A ±J spin glass on the Cairo pentagonal lattice, repeating every 24 sites

The infinite Cairo pentagonal lattice has sites (0,0), (4,4) of type A and (1,−3), (−3,−1), (3,1), (−1,3) of type B, repeated with periods (8,0) and (0,8), with metric R² = x² + y². Spins σ = ±1 have H = −Σ J σσ′, with bonds on the pairs at R² = 8 and those at 10. The couplings have periods (16,0) and (0,16). A cell's sites are a (1,−3), b (9,−3), c (−3,−1), d (5,−1), e (0,0), f (8,0), g (3,1), h (11,1), i (−1,3), j (7,3), k (4,4), l (12,4), m (1,5), n (9,5), o (−3,7), p (5,7), q (0,8), r (8,8), s (3,9), t (11,9), u (−1,11), v (7,11), w (4,12), x (12,12). Two letters name a bond, which may cross into the next cell. Unless listed, J = 1.

Sample 1: J = −1 on ce, dw, eg, ei, fj, kp, ux, vw.
Sample 2: J = −1 on ae, aw, bf, ch, kp, oq.
Sample 3: J = −1 on bf, bx, ei, fj, im, jn, pr, ps, rt, ux, vw.
Sample 4: J = −1 on bf, ch, df, eg, im, jn, kp, mq, nr, oq, qs, rt, ux, vw.

Bound each sample's ground-state energy per cell, E₀, over all configurations of the infinite lattice.

Per cell, E = −S + 2W, where S is the sum of the strengths |J|, and W is that sum over the broken (positive) terms. A loop with a negative product of J is frustrated: it must break a bond. If such loops are weighted so that those through each term add to at most its strength, their total weight is at most W. Those tried here repeat no letter, and loops must close in the infinite lattice.

Sample 1 has S = 40. Its shortest candidates have 5 terms (dfjkg, fhlnj, jkprn, kmqsp, oquxt, prvws), and the best weights give W ≥ 7/2. Breaking fj, oq in every cell and kp, pr, ps in 1/2 of the cells would pay for these, but gives ilotxuqm no break. Allowing up to 8, 9 terms (24, 34 candidates) gives 15/4, 4.
The certificate puts weight 1 on oquxt; 1/2 on dfjkg, fhlnj, kmqsp, prvws, dfhlnrpkg, jkmqswvrn. So E₀ ≥ −40 + 2·4 = −32.
Setting σ = +1 only on a, e, u, w breaks fj, kp, qu, sw, so W = 4 and E₀ = −32. The shortest loops proved 88% of W. A ground state can break terms with spare strength only at zero density, and here these are ae, au, aw, bf, bv, bx, ce, ch, cx, dw, eg, ei, il, im, lo, rt.

Sample 2 has S = 40. Its shortest candidates have 5 terms (aecxu, auqsw, bfdwv, ceilh, iloqm, jkprn, kmqsp, oquxt), and the best weights give W ≥ 9/2. Breaking bf, il, kp in every cell and au, qu, ux in 1/2 of the cells would pay for these, but gives bvwdfhcx no break. Allowing up to 8, 9 terms (30, 38 candidates) gives 19/4, 5.
The certificate puts weight 1/2 on auqsw, aecxu, ceilh, iloqm, jkprn, kmqsp, oquxt, bvwdfhcx, aegkjfbvw, bfdwsprtx. So E₀ ≥ −40 + 2·5 = −30.
Setting σ = −1 only on a breaks au, bf, ch, kp, oq, so W = 5 and E₀ = −30. The shortest loops proved 90% of W. Strength is spare on dg, eg, ei, fh, fj, gk, hl, im, jn, km, ln, lo, nr, ot, rt, rv.

Sample 3 has S = 40. Its shortest candidates have 5 terms (aecxu, ceilh, dfjkg, iloqm, kmqsp, lnrto, oquxt, prvws), and the best weights give W ≥ 9/2. Breaking ce, df, ps in every cell and lo, oq, ot in 1/2 of the cells would pay for these, but gives bfjkgdwv no break. Allowing up to 8, 9 terms (32, 40 candidates) gives 19/4, 5.
The certificate puts weight 1/2 on aecxu, ceilh, iloqm, kmqsp, lnrto, oquxt, prvws, dfjkmieg, aegkjfbvw, dfhlnrpkg. So E₀ ≥ −40 + 2·5 = −30.
Setting σ = +1 only on b, i, j, r, v breaks il, jk, nr, ps, ux, so W = 5 and E₀ = −30. The shortest loops proved 90% of W. Strength is spare on au, aw, bf, bv, bx, ch, cx, dw, fh, jn, qs, qu, rt, rv, sw, tx.

Sample 4 has S = 40. Its shortest candidates have 5 terms (aecxu, aegdw, auqsw, bfdwv, bvrtx, ceilh, dfjkg, fhlnj, iloqm, jkprn, kmqsp, prvws), and the best weights give W ≥ 6.
The certificate puts weight 1/2 on auqsw, aegdw, aecxu, bvrtx, bfdwv, ceilh, dfjkg, fhlnj, iloqm, jkprn, kmqsp, prvws. So E₀ ≥ −40 + 2·6 = −28.
Setting σ = −1 only on f, g, h, j, k, m, q, r, u, v breaks au, bv, dg, hl, mq, pr, so W = 6 and E₀ = −28. Strength is spare on bf, bx, ch, cx, eg, ei, fh, gk, im, km, ln, lo, nr, oq, ot, qu, rt, tx, ux.

All this took 0.4 s, with the cell's loops already listed.